Choosing moments to bound the energy of a six-site cluster with 10 bonds in the extended Hubbard model

The six sites have one orbital each, and the 10 bonds are 1–2–3–4–5–6, 1–4, 1–6, 2–4, 2–5 and 2–6. The Hamiltonian is H = −t Σ hᵢⱼ + U Σ nᵢ↑nᵢ↓ + V Σ (nᵢ − 1)(nⱼ − 1), where hᵢⱼ = Σσ (c†ᵢσ cⱼσ + h.c.) hops along a bond. Here t = 1, U = 8 and V = 1.5 on the bonds, so energies are in units of t.

E₀ is the lowest energy of this finite lattice model with six electrons. Which of 11 families of constraints raise a lower bound on it most?

Bounds are rounded outwards (lower ones down, upper ones up). Unless stated otherwise, gaps and percentages come from the printed numbers.

The one-electron levels are −3.514, −0.669, 0, 0.528, 1.478 and 2.177, so six free electrons close a shell below a gap of 0.528, at a total of −8.37. With the interaction, the best determinant found, which breaks spin symmetry with |n↑ − n↓| up to 0.92, gives E₀ ≤ −2.27294, and a Lanczos vector of spin 0 over 400 determinants gives E₀ ≤ −2.74837. Their difference, 0.47543, serves as the correlation energy.

A ground state makes the matrix ⟨A†B⟩ positive semidefinite for A, B in any list of operators, and has ⟨A†(Σnᵢ − 6)⟩ = 0, so the least ⟨H⟩ under these conditions is a lower bound. The first list has 1, cᵢσ, nᵢ, nᵢ↑nᵢ↓, cᵢ↑cᵢ↓, the spins Sᵢ and their adjoints. Averaging over spin rotations and the symmetry (1↔5) leaves 86 unknown moments, and the bound is −7.73937. No state has the optimal moments found. They make site 2 empty, single and double with probabilities p₀ = 0.000, p₁ = 1.000 and p₂ = 0.000, for which Cauchy–Schwarz limits √(⟨h₁₂⟩² + ⟨h₂₃⟩² + ⟨h₂₄⟩² + ⟨h₂₅⟩² + ⟨h₂₆⟩²) to √(8p₁)(√p₀ + √p₂) = 0.00, yet they have √(0.617² + 0.988² + 0.581² + 0.617² + 0.937²) = 1.72.

At site 1 the equations of motion are
  [c₁↑, H] = −c₂↑ − c₄↑ − c₆↑ + 8n₁↓c₁↑ + φc₁↑,
  [n₁↓c₁↑, H] = 8n₁↓c₁↑ + φn₁↓c₁↑ − (n₁↓c₂↑ − S⁻₁c₂↓ + c†₂↓c₁↑c₁↓) − (n₁↓c₄↑ − S⁻₁c₄↓ + c†₄↓c₁↑c₁↓) − (n₁↓c₆↑ − S⁻₁c₆↓ + c†₆↓c₁↑c₁↓),
where φ = 1.5(n₂ − 1) + 1.5(n₄ − 1) + 1.5(n₆ − 1) is the potential of the other sites.
They suggest some of these 11 candidates, each taken together with adjoints, spin-rotated images and i ↔ j:
- Hubbard operators: nᵢ↓cᵢ↑ on the 6 sites
- spin-flip hops: c†ᵢ↑cⱼ↓ on the 10 bonds
- singlet pairs: cᵢ↑cⱼ↓ − cᵢ↓cⱼ↑ on the 10 bonds
- spin-dressed electrons: Sᶻᵢcⱼ↑ + S⁻ᵢcⱼ↓ on the 10 bonds
- pair-dressed holes: c†ⱼ↓cᵢ↑cᵢ↓ on the 10 bonds
- spin-3/2 operators: S⁺ᵢcⱼ↓ on the 10 bonds
- assisted hops: Σσ (nᵢ,−σ − ½)c†ᵢσ cⱼσ on the 10 bonds
- distant spin dressings: Sᶻᵢcₖ↑ + S⁻ᵢcₖ↓ on the 5 pairs i, k two bonds apart
- distant charge dressings: nᵢcₖ↑ on the 5 pairs i, k two bonds apart
- two-site density matrices: ρ ⪰ 0 on the 10 bonds
- three-site density matrices: ρ ⪰ 0 on the 16 connected triples

Each round tries every candidate left. The table gives the share of the remaining gap that it closes, and the best is kept. A row ends when its family is kept. We stop after six rounds. Figures for sets whose bounds aren't printed use unrounded values.

candidate | round 1 | round 2 | round 3 | round 4 | round 5 | round 6
Hubbard operators | 64% | 63%
spin-flip hops | 0% | 8% | 1% | 0% | 0% | 0%
singlet pairs | 40% | 29% | 20% | 2% | 2% | 1%
spin-dressed electrons | 0% | 31% | 62%
pair-dressed holes | 31% | 8% | 20% | 18% | 24% | 24%
spin-3/2 operators | 0% | 9% | 0.1% | <0.1% | 0% | 0.1%
assisted hops | 46% | 35% | 31% | 14% | 4% | 4%
distant spin dressings | 0% | 5% | 11% | 29% | 36%
distant charge dressings | 18% | 0.3% | 9% | 30%
two-site density matrices | 32% | 0% | 0% | 0% | 0% | 0%
three-site density matrices | 71%

round | added | moments | largest block | seconds for the kept set | E₀ ≥ | gap/correlation energy
1 | three-site density matrices | 788 | 10 | 0.8 | −4.19697 | 305%
2 | Hubbard operators | 788 | 10 | 0.8 | −3.28420 | 113%
3 | spin-dressed electrons | 836 | 24 | 0.8 | −2.95291 | 43%
4 | distant charge dressings | 924 | 31 | 1.1 | −2.89070 | 30%
5 | distant spin dressings | 1013 | 38 | 1.3 | −2.84016 | 19%
6 | pair-dressed holes | 1193 | 52 | 1.9 | −2.81826 | 15%

The spin-dressed electrons work together with the three-site density matrices: they raise the bound by under 0.001 in round 1, but by 0.453 in round 2. Once the three-site density matrices are in, the gain from assisted hops falls from 2.308 to 0.503. Leaving one family out of the final set multiplies its gap by 2.0 (three-site density matrices), 11 (Hubbard operators), 4.8 (spin-dressed electrons), 1.71 (distant charge dressings), 1.56 (distant spin dressings) and 1.31 (pair-dressed holes).

Here are some uncertified moments of the optima found, beside the symmetry-averaged trial state's.

moment | round 1 | round 2 | round 6 | trial state
⟨n₁⟩ | 0.997 | 1.001 | 0.983 | 0.977
⟨n₂⟩ | 0.995 | 0.998 | 1.029 | 1.037
⟨n₃⟩ | 1.003 | 1.006 | 0.995 | 0.990
⟨n₄⟩ | 1.005 | 0.995 | 1.011 | 1.018
⟨n₆⟩ | 1.003 | 0.998 | 0.998 | 1.000
⟨n₁↑n₁↓⟩ | 0.055 | 0.050 | 0.042 | 0.039
⟨n₂↑n₂↓⟩ | 0.064 | 0.069 | 0.074 | 0.073
⟨n₃↑n₃↓⟩ | 0.053 | 0.059 | 0.044 | 0.039
⟨n₄↑n₄↓⟩ | 0.063 | 0.064 | 0.062 | 0.058
⟨n₆↑n₆↓⟩ | 0.056 | 0.057 | 0.051 | 0.047
⟨h₁₂⟩ | 0.639 | 0.429 | 0.397 | 0.410
⟨h₁₄⟩ | 0.771 | 0.562 | 0.519 | 0.527
⟨h₁₆⟩ | 0.755 | 0.655 | 0.646 | 0.659
⟨h₂₃⟩ | 0.672 | 0.596 | 0.732 | 0.773
⟨h₂₄⟩ | 0.188 | 0.289 | 0.146 | 0.077
⟨S₁·S₂⟩ | −0.252 | −0.144 | −0.197 | −0.241
⟨S₁·S₄⟩ | −0.369 | −0.249 | −0.320 | −0.367
⟨S₁·S₆⟩ | −0.387 | −0.317 | −0.378 | −0.425
⟨S₂·S₃⟩ | −0.322 | −0.255 | −0.440 | −0.516

The mean occupations per one-electron orbital, each rounded on its own, are:

level | round 1 | round 2 | round 6 | trial state
−3.514 | 1.988 | 1.812 | 1.751 | 1.735
−0.669 | 1.391 | 1.523 | 1.349 | 1.295
0.000 | 1.030 | 1.060 | 1.004 | 1.000
0.528 | 0.871 | 0.730 | 0.874 | 0.891
1.478 | 0.670 | 0.570 | 0.708 | 0.777
2.177 | 0.050 | 0.304 | 0.315 | 0.302

With the multipliers checked in interval arithmetic, the families kept give −2.81826 ≤ E₀ ≤ −2.74837. For other values of V, here is the bracket with the first list and Hubbard operators, and the share of it that one more family closes.

V | 0 | 1 | 2 | 4 | 8
E₀ ≤ | −2.373 | −2.612 | −2.896 | −4.434 | −25.105
E₀ ≥ | −3.600 | −4.176 | −4.945 | −8.683 | −27.669
spin-flip hops | 0% | 0% | 0% | 4% | 28%
singlet pairs | <0.1% | 0.1% | <0.1% | 0.2% | 2%
spin-dressed electrons | 76% | 58% | 37% | 3% | 6%
pair-dressed holes | 7% | 9% | 8% | 13% | 54%
spin-3/2 operators | 0% | 0% | 0% | 0% | 0%
assisted hops | 17% | 19% | 15% | 12% | 36%
distant spin dressings | 22% | 20% | 15% | 1% | 2%
distant charge dressings | 3% | 24% | 42% | 69% | 77%
two-site density matrices | 9% | 12% | 14% | 23% | 48%
three-site density matrices | 65% | 69% | 71% | 66% | 89%